Moment hierarchy for the spin-1 Heisenberg model on the ruby lattice, J = (1, 0.3)

Spins 1 sit on the infinite ruby lattice (3.4.6.4). Its 2D cell has six sites (A1 to A6), and A4(0,1) is A4 shifted by (0,1) cells. Each cell's twelve bonds form two symmetry classes:
class 1, J₁ = 1: A1–A3, A1–A6, A2–A4, A2–A5, A3–A6, A4–A5 (making triangles)
class 2, J₂ = 0.3: A1–A2, A1–A4(0,1), A2–A3(−1,0), A3–A5(0,1), A4–A6(−1,0), A5–A6 (making hexagons)
H = Σ J Sᵢ·Sⱼ counts each bond once, with ħ = 1. Bound the ground-state energy per site, e.

Bounds and proved ranges are rounded outwards (lower ends down, upper ends up), and a tiny safety margin can shift even round values. Gaps and percentages come from the printed numbers.

Let c₁, c₂ be the means of ⟨S·S⟩ over each class. Then e = c₁ + 0.3 c₂. Adding angular momenta shows 2c₂ ≥ −3 on a two-arm star (A1, A2, A4(0,1)) and 3c₁ ≥ −3 on a triangle (A1, A3, A6). Multiplying by 0.15 and 1/3 and summing gives e ≥ −1.4500.

Any state bounds e from above. These repeat a unit along the given cell vectors, perhaps with commuting or disjoint gates on top, so that interval arithmetic can evaluate them on the infinite lattice.
optimized unit | repeated by | e ≤
18 unentangled spins | (1,1) (1,−2) | −0.8 + 10⁻⁶
18 spins with 36 commuting gates exp(−iθSᶻSᶻ), one a bond, in local axes | (1,1) (1,−2) | −0.9823
two 9-site clusters | (1,1) (1,−2) | −1.0424
two 9-site clusters joined by six 3-site gates | (1,1) (1,−2) | −1.0583

The matrix ⟨P†Q⟩ over any list of operators is positive semidefinite in every state. A ground state averaged over symmetries keeps its energy, so entries can be equated under translations and 12 point operations, and many vanish or coincide by spin symmetries and time reversal. Optimizing over the remaining entries, or moments, is a semidefinite program, whose dual certificate is verified in interval arithmetic. The list is centred on A1, with 1 included, and reach is the sum of an operator's sites' distances from the centre, in bonds. For example, with A1, A3, A2 as sites 0 to 2, the matrix's real part, summed over components, includes
P \ Q | S₀ | S₁ | S₂ | iS₀×S₁ | iS₀×S₂
S₀ | 2 | c₁ | c₂ | −c₁ | −c₂
S₁ | c₁ | 2 | ⟨S₁·S₂⟩ | c₁ | 0
S₂ | c₂ | ⟨S₁·S₂⟩ | 2 | 0 | c₂
iS₀×S₁ | −c₁ | c₁ | 0 | 4 − c₁ − ⟨(S₀·S₁)²⟩ | 2⟨S₁·S₂⟩ − Re⟨(S₀·S₁)(S₀·S₂)⟩
iS₀×S₂ | −c₂ | 0 | c₂ | 2⟨S₁·S₂⟩ − Re⟨(S₀·S₁)(S₀·S₂)⟩ | 4 − c₂ − ⟨(S₀·S₂)²⟩

rung | operators added (how many) | moments | e ≥ | relative gap to −1.0583 | uncertified c₁, c₂ | seconds
1 | Sᵢ to reach 1 (5) | 5 | −1.6001 | 51% | −1.00, −2.00 | <0.1
2 | Sᵢ to reach 5 (61) | 73 | −1.6001 | 51% | −1.00, −2.00 | <0.1
3 | Sᵢ·Sⱼ on bonds to reach 5 (34) | 144 | −1.6001 | 51% | −1.00, −2.00 | <0.1
4 | Sᵢ×Sⱼ on bonds to reach 6 (38) | 289 | −1.1588 | 9.5% | −0.88, −0.92 | 0.1
5 | rank-2 SᵢSⱼ on bonds to reach 5 (34) | 289 | −1.1588 | 9.5% | −0.88, −0.92 | 0.1
6 | products of spins two steps apart to reach 3 (57) | 686 | −1.1526 | 8.9% | −0.88, −0.90 | 0.4
7 | three-spin products to reach 3 (64) | 1388 | −1.1228 | 6.1% | −0.87, −0.86 | 1
8 | Sᵢ to reach 7 (113); Sᵢ·Sⱼ on bonds to reach 8 (67); Sᵢ×Sⱼ on bonds to reach 10 (104); rank-2 SᵢSⱼ on bonds to reach 8 (67); products of spins two steps apart to reach 6 (264); three-spin products to reach 6 (208) | 6942 | −1.1152 | 5.4% | −0.87, −0.83 | 59
Rank 2 is the symmetric traceless part of the tensor product, and pairs two steps apart get all three products. Three-spin products live on connected triples, as Sᵢ(Sⱼ·Sₖ) and Sᵢ·(Sⱼ×Sₖ). The levels of a two-arm star require 2c₂ ≥ −3, but rungs 1, 2 and 3 have −4.00, −4.00 and −4.00. Rung 4 has −1.84.

Starting from rung 7's −1.1228, each group of operators is either dropped or extended by one shell, and the extensions' gains were used to choose rung 8:
operators | e ≥ if dropped | next reach (how many) | moments | e ≥ if extended
Sᵢ | −1.1441 | 6 (85) | 1637 | −1.1225
Sᵢ·Sⱼ on bonds | −1.1279 | 6 (38) | 1411 | −1.1228
Sᵢ×Sⱼ on bonds | −1.1416 | 7 (62) | 1598 | −1.1212
rank-2 SᵢSⱼ on bonds | −1.1228 | 6 (38) | 1411 | −1.1228
products of spins two steps apart | −1.1320 | 4 (126) | 1855 | −1.1204
three-spin products | −1.1526 | 4 (88) | 1629 | −1.1210
Dropping three-spin products costs most, 0.0298 or 46% of that rung's gap. Of the extensions that were run, that of products of spins two steps apart gains most, 0.0024 or 3.7% of that rung's gap.

Rung 8 raises the −1.4500 worked out above to −1.1152, with a separate certificate that isn't printed. So −1.1152 ≤ e ≤ −1.0583, which is 0.2583 to 0.3152 below the unentangled state's −0.8. Diagonalizing 12 sites with periods (1,0) (1,−2) gives an uncertified −1.0723. Minimizing and maximizing a mean under rung 7 and e ≤ −1.0583 bounds it too.
symmetry-averaged mean | rung 8, uncertified | best trial state | proved range
c₁ | −0.867 | −0.858 | −0.986 to −0.686
c₂ | −0.826 | −0.668 | −1.241 to −0.241
S·S on A1–A5 (2 steps) | 0.420 | not run | 0.037 to 0.740
S·S on A1–A4 (2 steps) | 0.268 | not run | −0.202 to 0.508
S·S on A1–A5(1,0) (3 steps) | −0.488 | not run | −1.209 to 0.584
S·S on A1–A5(−1,1) (3 steps) | −0.529 | not run | −1.290 to 0.887
S·S on A1–A2(1,−1) (4 steps) | 0.265 | not run | not run

At other values of J₂, rung 7 and a state with commuting gates, its repeating unit and angles chosen afresh for each row, give these bounds, beside the rung's uncertified means:
J₂ | e ≥ | e ≤ | relative gap | c₁ | c₂ | S·S on A1–A5
−0.3 | −1.0914 | −0.9696 | 13% | −0.91 | 0.61 | −0.42
−0.1 | −1.0090 | −0.8182 | 23% | −0.99 | 0.19 | −0.15
0.1 | −1.0101 | −0.8196 | 23% | −0.99 | −0.22 | 0.16
0.5 | −1.3236 | −1.1954 | 11% | −0.77 | −1.11 | 0.49
0.7 | −1.5563 | −1.4166 | 9.9% | −0.71 | −1.21 | 0.50
1.1 | −2.0594 | −1.8865 | 9.2% | −0.64 | −1.29 | 0.50